Ising model on the simple cubic lattice, with J₁, J₂, J₃, J₄ and J₇

The infinite simple cubic lattice consists of the integer points (x, y, z), with metric R² = x² + y² + z². Each site has a spin σ = ±1, and H = Σ J σᵢσⱼ, counting each pair once, with couplings labelled by symmetry class.

class | R² | example | pairs per site
1 | 1 | (0,0,0) to (1,0,0) | 3
2 | 2 | (0,0,0) to (1,1,0) | 6
3 | 3 | (0,0,0) to (1,1,1) | 4
4 | 4 | (0,0,0) to (2,0,0) | 3
7 | 8 | (0,0,0) to (2,2,0) | 6

Bound the ground-state energy per site, E₀, for (J₁, J₂, J₃, J₄, J₇) = (3, 2, −2, 1, 1), (−6, 3, 2, 1, 1), (3, 2, 1, −1, 1) and (6, 1, 2, 1, 1).

With spatial averages C = ⟨σᵢσⱼ⟩, the energy per site is E = 3J₁C₁ + 6J₂C₂ + 4J₃C₃ + 3J₄C₄ + 6J₇C₇. An inequality that holds in every state of a small cluster can be averaged over all the cluster's symmetry images. That makes it a linear constraint on these moments in any configuration, periodic or not. Below, a, b, c, … are the values on a cluster's sites, in order, and brackets give the classes of their pairs. Each step adds a constraint that the last optimum violates, and minimizes E again. The steps were picked from a wider search, with the final certificate known.

For (3, 2, −2, 1, 1), E = 9C₁ + 12C₂ − 8C₃ + 3C₄ + 6C₇. Term by term, E ≥ −38 at the moments (C₁, C₂, C₃, C₄, C₇) = (−1, −1, 1, −1, −1).
On the right triangle a (0,0,0), b (1,0,0), c (0,1,0) [ab, ac in class 1; bc in 2], ⟨(a+b+c)²⟩ = 3 + 4C₁ + 2C₂ ≥ 1, as the sum is odd, so L₁ = 1 + 2C₁ + C₂ ≥ 0. It was −2 at the last optimum; now linear programming gives E ≥ −29 at (0, −1, 1, −1, −1).
On the triangle a (0,0,0), b (2,2,0), c (1,1,1) [ac, bc in 3; ab in 7], (a+b−c)² ≥ 1 gives L₂ = 1 − 2C₃ + C₇ ≥ 0. It was −2; now E ≥ −21 at (0, −1, 0, −1, −1).
On (1,0,0), (0,1,0), (0,0,1) [all pairs in class 2], (a+b+c)² ≥ 1 gives L₃ = 1 + 3C₂ ≥ 0. It was −2; now E ≥ −16 at (−1/3, −1/3, 0, −1, −1).
On (2,0,0), (0,2,0), (0,0,2) [all pairs in class 7], (a+b+c)² ≥ 1 gives L₄ = 1 + 3C₇ ≥ 0. It was −2; now E ≥ −44/3 at (−1/3, −1/3, 1/3, −1, −1/3).
On (0,0,0), (2,0,0), (1,1,1) [ac, bc in 3; ab in 4], (a+b−c)² ≥ 1 gives L₅ = 1 − 2C₃ + C₄ ≥ 0. It was −2/3; now E ≥ −38/3 at (−1/3, −1/3, 1/3, −1/3, −1/3).
On the centred tetrahedron a (0,0,0), b (2,2,0), c (1,1,1), d (2,0,2), e (0,2,2) [ac, bc, cd, ce in 3; ab, ad, ae, bd, be, de in 7], ⟨(a+b−c+d+e)²⟩ = 5 − 8C₃ + 12C₇ ≥ 1, so L₆ = 1 − 2C₃ + 3C₇ ≥ 0. It was −2/3; now E ≥ −12 at (−1/3, −1/3, 0, −1, −1/3).
On a (0,−1,0), b (−1,0,0), c (0,0,0), d (1,0,0), e (0,1,0), f (0,0,1) [ac, bc, cd, ce, cf in 1; ab, ad, af, be, bf, de, df, ef in 2; ae, bd in 4], ⟨(a+b+2c+d+e+f)²⟩ = 9 + 20C₁ + 16C₂ + 4C₄ ≥ 1, so L₇ = 2 + 5C₁ + 4C₂ + C₄ ≥ 0. It was −2; now E ≥ −46/5 at (−2/15, −1/3, 1/2, 0, 0).
On the centred octahedron a (0,0,−1), b (0,−1,0), c (−1,0,0), d (0,0,0), e (1,0,0), f (0,1,0), g (0,0,1) [ad, bd, cd, de, df, dg in 1; ab, ac, ae, af, bc, be, bg, cf, cg, ef, eg, fg in 2; ag, bf, ce in 4], ⟨(a+b+c+d+e+f+g)²⟩ = 7 + 12C₁ + 24C₂ + 6C₄ ≥ 1, so L₈ = 1 + 2C₁ + 4C₂ + C₄ ≥ 0. It was −3/5; now E ≥ −8 at (−1/3, −1/3, 1/2, 1, 0).
The certificate is E + 8 = 3L₂ + L₆ + L₇ + 2L₈, in which no term is negative. From above, a search of periodic cells suggests σ = −1 only where 3x + 4y − z ≡ 0, 1, 3, 6 mod 8 (8-site cell). Per cell 16 of 24, 28 of 48, 8 of 32, 8 of 24 and 24 of 48 pairs are antiparallel, and the moments are (−1/3, −1/6, 1/2, 1/3, 0), so E₀ = −8.
Relative to the ordering energy (a uniformly random configuration’s energy minus this one’s), 8, the gap went 375%, 263%, 163%, 100%, 83%, 58%, 50%, 15%, 0, and dropping one constraint reopens it to 25% (L₂), 8.3% (L₆), 6.3% (L₇) or 15% (L₈). The simpler choice of σ = −1 only where x + 2y − z ≡ 0, 1 mod 4 (4-site cell) has moments (−1/3, 0, 0, −1/3, −1/3), so the certificate's nonzero term is L₂ = 2/3, and it lies 3·(2/3) = 2 above the lower bound.

For (−6, 3, 2, 1, 1), E = −18C₁ + 18C₂ + 8C₃ + 3C₄ + 6C₇. With L₁ to L₈, E ≥ −37 at (1, −1/3, −1, −1, −1/3).
On the sites of L₁, (b+c−a)² ≥ 1 gives L₉ = 1 − 2C₁ + C₂ ≥ 0. It was −4/3; now E ≥ −119/5 at (2/5, −1/5, −1, −1, −1/3).
On the sites of L₂, (a+b+c)² ≥ 1 gives L₁₀ = 1 + 2C₃ + C₇ ≥ 0. It was −4/3; now E ≥ −277/15 at (2/5, −1/5, −1/3, −1, −1/3).
On the sites of L₅, (a+b+c)² ≥ 1 gives L₁₁ = 1 + 2C₃ + C₄ ≥ 0. It was −2/3; now E ≥ −53/3 at (1/3, −1/3, −1/3, −1/3, −1/3).
On a (1,1,−1), b (0,0,0), c (2,0,0), d (0,2,0), e (1,1,1) [ab, ac, ad, be, ce, de in 3; ae, bc, bd in 4; cd in 7], ⟨(a+b+c+d+e)²⟩ = 5 + 12C₃ + 6C₄ + 2C₇ ≥ 1, so L₁₂ = 2 + 6C₃ + 3C₄ + C₇ ≥ 0. It was −4/3; now E ≥ −49/3 at (1/3, −1/3, −1/3, 1/9, −1/3).
On the sites of L₆, ⟨(a+b+c+d+e)²⟩ = 5 + 8C₃ + 12C₇ ≥ 1, so L₁₃ = 1 + 2C₃ + 3C₇ ≥ 0. It was −2/3; now E ≥ −31/2 at (1/3, −1/3, −1/8, −1/3, −1/4).
On a (0,0,0), b (1,0,0), c (0,1,0), d (1,1,0), e (0,0,1), f (1,0,1), g (0,1,1) [ab, ac, ae, bd, bf, cd, cg, ef, eg in 1; ad, af, ag, bc, be, ce, df, dg, fg in 2; bg, cf, de in 3], ⟨(a−b−c+d−e+f+g)²⟩ = 7 − 18C₁ + 18C₂ − 6C₃ ≥ 1, so L₁₄ = 1 − 3C₁ + 3C₂ − C₃ ≥ 0. It was −7/8; now E ≥ −12 at (1/2, 0, −1/2, 1/3, 0).
The certificate is E + 12 = (7/2)L₁₀ + L₁₂ + (1/2)L₁₃ + 6L₁₄. Take σ = −1 only where 3y − z ≡ 0, 1, 2, 3 mod 8 (8-site cell). Per cell 8 of 24, 28 of 48, 24 of 32, 8 of 24 and 24 of 48 pairs are antiparallel, and the moments are (1/3, −1/6, −1/2, 1/3, 0), so E₀ = −12.
Relative to the ordering energy, 12, the gap went 208%, 98%, 54%, 47%, 36%, 29%, 0, and dropping one constraint reopens it to 15% (L₁₀), 8.3% (L₁₂), 2.8% (L₁₃) or 29% (L₁₄). The simpler choice of σ = −1 only where z ≡ 0 mod 2 (2-site cell) has moments (1/3, −1/3, −1, 1, 1), so the certificate's nonzero term is L₁₃ = 2, and it lies (1/2)·2 = 1 above the lower bound.

For (3, 2, 1, −1, 1), E = 9C₁ + 12C₂ + 4C₃ − 3C₄ + 6C₇. With L₁ to L₁₄, E ≥ −12 at (−1/3, −1/3, −1/2, 1, 0).
On (0,0,0), (1,1,0), (0,0,1) [ac in 1; ab in 2; bc in 3], (a+b+c)² ≥ 1 gives L₁₅ = 1 + C₁ + C₂ + C₃ ≥ 0. It was −1/6, but (−1/3, −1/3, −1/3, 1, −1/9) still reaches −12.
On (0,0,0), (2,0,0), (0,2,0) [ab, ac in 4; bc in 7], (b+c−a)² ≥ 1 gives L₁₆ = 1 − 2C₄ + C₇ ≥ 0. It was −10/9; now E ≥ −116/13 at (−1/3, −8/39, −6/13, 19/39, −1/39).
On the sites of L₁₄, ⟨(a+b+c+d+e+f+g)²⟩ = 7 + 18C₁ + 18C₂ + 6C₃ ≥ 1, so L₁₇ = 1 + 3C₁ + 3C₂ + C₃ ≥ 0. It was −14/13; now E ≥ −7 at (0, −1/3, 0, 1/3, −1/3).
The certificate is E + 7 = L₃ + (1/2)L₆ + L₁₃ + (3/2)L₁₆ + 3L₁₇. Take σ = −1 only where 2y + z ≡ 0, 1 mod 4 (4-site cell). Per cell 6 of 12, 16 of 24, 8 of 16, 4 of 12 and 16 of 24 pairs are antiparallel, which matches the optimum, so E₀ = −7.
Relative to the ordering energy, 7, the gap went 71%, 71%, 27%, 0, and dropping one constraint reopens it to 4.8% (L₁₃), 29% (L₁₆) or 27% (L₁₇). Dropping just L₃ or L₆ costs nothing. For general couplings the multipliers are 2J₂ − J₁ on L₃, (J₁ − 4J₃ + J₄ + 4J₇)/4 on L₆, (4J₃ + J₄ + 4J₇ − J₁)/4 on L₁₃, −3J₄/2 on L₁₆ and J₁ on L₁₇. Varying J₃ alone, the proof holds for 0 ≤ J₃ ≤ 3/2.

For (6, 1, 2, 1, 1), E = 18C₁ + 6C₂ + 8C₃ + 3C₄ + 6C₇. With L₁ to L₁₇, E ≥ −47/3 at (−1, 1, 0, −5/9, −1/3).
On (0,0,0), (1,0,0), (2,0,0) [ab, bc in 1; ac in 4], (a+b+c)² ≥ 1 gives L₁₈ = 1 + 2C₁ + C₄ ≥ 0. It was −14/9; now E ≥ −25/2 at (−3/4, 7/12, −1/2, 1/2, 0).
On (0,0,0), (1,1,0), (2,2,0) [ab, bc in 2; ac in 7], (a−b+c)² ≥ 1 gives L₁₉ = 1 − 2C₂ + C₇ ≥ 0. It was −1/6; now E ≥ −12 at (−2/3, 1/2, −1/2, 1/3, 0).
The certificate is E + 12 = (3/2)L₁₀ + (1/2)L₁₃ + 4L₁₇ + 3L₁₈ + 3L₁₉. Take σ = −1 only where x + 4y − z ≡ 0, 1, 3, 6 mod 8 (8-site cell). Per cell 20 of 24, 12 of 48, 24 of 32, 8 of 24 and 24 of 48 pairs are antiparallel, which matches the optimum, so E₀ = −12.
Relative to the ordering energy, 12, the gap went 31%, 4.2%, 0, and dropping one constraint reopens it to 2.8% (L₁₃), 8.3% (L₁₇), 9.1% (L₁₈) or 4.2% (L₁₉). Dropping just L₁₀ costs nothing. As C₃ = −1/2 + (3/4)L₁₀ − (1/4)L₁₃, any configuration within ε of E₀ has −1/2 − (1/2)ε ≤ C₃ ≤ −1/2 + (1/2)ε.

The searches whose results were kept took 1 s.